Bounds on the spin states of a linear σ bridge between a t₂g² ion with an empty e_g orbital and an e_g² ion

The cluster has seven orbitals and six electrons, with model parameters in eV:
- ion A: orbitals xz, yz, xy and z² at ε = 0, with z² raised by 1.5; U = 3, J = 0.5
- ligand L: orbital z at ε = 0; no interaction
- ion B: orbitals z² and x²−y² at ε = −1; U = 3, J = 0.5
Each atom has Σ εᵢnᵢ + U Σ nᵢ↑nᵢ↓, plus Kanamori's (U − 5J/2)nᵢnⱼ − 2J Sᵢ·Sⱼ + J(c†ᵢ↑c†ᵢ↓cⱼ↓cⱼ↑ + h.c.) for each pair of its orbitals. The hopping −t Σσ (c†ᵢσ cⱼσ + h.c.) has t = 1.2 for A(z²)–L(z) and B(z²)–L(z).

E(S) is this finite model's lowest energy with total spin S, measured from 1 eV, the rounded minimum without hopping. Which spin is lowest, and how much of the Hilbert space does a proof need?

Bounds are rounded outwards (lower ones down, upper ones up, after a tiny safety margin that can shift even round values). Unless stated otherwise, differences and percentages come from the printed numbers.

Write n(s) for an atom with n electrons and spin s. The atomic multiplets used below are
- A: 2(1) at 1.5; 2(0) at 2.5; 3(3/2) at 6; 3(1/2) at 7.5; 4(1) at 14.581
- L: 0 for any filling
- B: 1(1/2) at −1; 2(1) at −0.5; 2(0) at 0.5; 3(1/2) at 3.5

Sort the states of spin S into classes by the multiplet on each atom. If a state's parts have lengths xₖ, then ⟨H⟩ ≥ Σ fₖxₖ² − 2Σ τₖₗxₖxₗ, where fₖ is class k's atomic energy and τₖₗ, for l < k, is the norm of the hopping between two classes. So this comparison matrix's lowest eigenvalue bounds E(S) from below. H also conserves the parity of the electron count in each of {A(z²), L(z), B(z²)}, A(xz), A(yz), A(xy) and B(x²−y²), so each parity sector can have its own matrix, and E(S) is at least the least of their bounds. Numerically a lowest state lies in (odd, odd, even, odd, odd) for S = 0 and (odd, odd, odd, even, odd) for S = 1 and 2. There the matrix has 18 classes for S = 0, 25 classes for S = 1 and 12 classes for S = 2, of which the table lists the main ones.

class | A L B | f | τ to earlier rows, S = 0 | τ to earlier rows, S = 1 | τ to earlier rows, S = 2 | x² at the bound, S = 2 | true weight
1 | 2(1) 2(0) 2(1) | 0 | – | – | – | 0.823 | 0.837
2 | 2(0) 2(0) 2(1) | 1 | no such state | – | no such state | – | –
3 | 2(1) 2(0) 2(0) | 1 | no such state | – | no such state | – | –
4 | 2(1) 1(1/2) 3(1/2) | 4 | 1.20 to 1 | 1.20 to 1, 1.20 to 3 | 1.20 to 1 | 0.058 | 0.058
5 | 3(3/2) 2(0) 1(1/2) | 4 | no such state | – | – | 0.009 | 0.005
6 | 3(3/2) 1(1/2) 2(1) | 4.5 | 1.39 to 1 | 1.39 to 1, 1.47 to 5 | 1.39 to 1, 1.47 to 5 | 0.084 | 0.075
7 | 2(0) 1(1/2) 3(1/2) | 5 | – | 1.20 to 2 | no such state | – | –
8 | 3(1/2) 2(0) 1(1/2) | 5.5 | – | – | no such state | – | –
9 | 3(3/2) 1(1/2) 2(0) | 5.5 | no such state | 1.39 to 3, 0.849 to 5 | 0.849 to 5 | 0.0005 | 0.0003
10 | 3(1/2) 1(1/2) 2(1) | 6 | 0.980 to 1, 1.47 to 8 | 0.980 to 1, 1.70 to 2, 1.47 to 8 | 0.980 to 1 | 0.018 | 0.019
11 | 3(1/2) 1(1/2) 2(0) | 7 | 0.849 to 8 | 0.980 to 3, 0.849 to 8 | no such state | – | –
12 | 3(3/2) 0(0) 3(1/2) | 8.5 | no such state | 1.20 to 4, 1.47 to 6, 0.849 to 9 | 1.20 to 4, 1.47 to 6, 0.849 to 9 | 0.006 | 0.004
13 | 3(1/2) 0(0) 3(1/2) | 10 | 1.20 to 4, 1.20 to 7, 1.47 to 10, 0.849 to 11 | 1.20 to 4, 1.20 to 7, 1.47 to 10, 0.849 to 11 | no such state | – | –
14 | 4(1) 0(0) 2(1) | 13.081 | 1.37 to 6, 0.967 to 10 | 1.37 to 6, 0.967 to 10 | 1.37 to 6, 0.967 to 10 | 0.001 | 0.001
the rest | … | … | … | … | … | 0.0002 | 0.0002

With their entries unrounded, the whole matrices' lowest eigenvalues are at least −0.853, −1.083 and −0.906. Next, keep all states below a cut in f. Alone they give an upper bound. Keeping their coupling to the rest, whose own block is replaced by floors from its comparison matrix, gives a lower bound. For S = 2 the cuts keep 3, 8, 51, 89 and 128 of 140 states. The last row is a verified diagonalization, and the others took 3.9 s in all.

method | E(0) | E(1) | E(2)
classes by charge alone | ≥ −1.607 | ≥ −1.683 | ≥ −1.357
classes by multiplet | ≥ −0.854 | ≥ −1.175 | ≥ −0.909
classes by multiplet and parity | ≥ −0.853 | ≥ −1.083 | ≥ −0.906
cut at 1 eV | [−0.853, 0.001] | [−1.083, 0.001] | [−0.906, 0.001]
cut at 3 eV | [−0.853, 0.001] | [−1.083, 0.001] | [−0.906, 0.001]
cut at 6 eV | [−0.852, −0.678] | [−0.885, −0.684] | [−0.895, −0.694]
cut at 10 eV | [−0.851, −0.810] | [−0.859, −0.825] | [−0.874, −0.854]
cut at 16 eV | [−0.851, −0.850] | [−0.859, −0.858] | [−0.874, −0.873]
all states | [−0.8510, −0.8509] | [−0.8587, −0.8586] | [−0.8735, −0.8734]

For S = 2 the multiplet bound in the sector shown misses the last row's upper end by 0.0326 eV, or 3.7% of |E(2)|, which measures the gain from hopping. Making the true state's couplings between classes all negative accounts for <0.1% of the unrounded slack; that part is interference around loops of classes. The ground state is a quintet, as the same diagonalization puts the spins not shown at or above 2.75 eV, and the triplet is 14.7 to 14.9 meV higher. Given its upper bound, the rows down to the cut at 10 eV already exclude the other spins shown. Comparing the bounds by multiplet and parity with each other would wrongly favour S = 1. Successive intervals from S = 0 are in the ratio 1 : 1.92, where a Heisenberg coupling gives 1 : 2 and pure double exchange gives equal ones.

With every hopping scaled, the bound by multiplet and parity and a numerical eigenvector give these brackets.

factor | E(0) | E(1) | E(2) | width/|E(2)|
0.25 | [−0.05869, −0.05868] | [−0.0600, −0.0587] | [−0.05900, −0.05880] | 0.34%
0.5 | [−0.22937, −0.22934] | [−0.250, −0.229] | [−0.2340, −0.2312] | 1.2%
1.5 | [−1.762, −1.750] | [−2.457, −1.778] | [−1.936, −1.828] | 5.9%
2 | [−2.896, −2.845] | [−4.154, −2.909] | [−3.218, −3.007] | 7.0%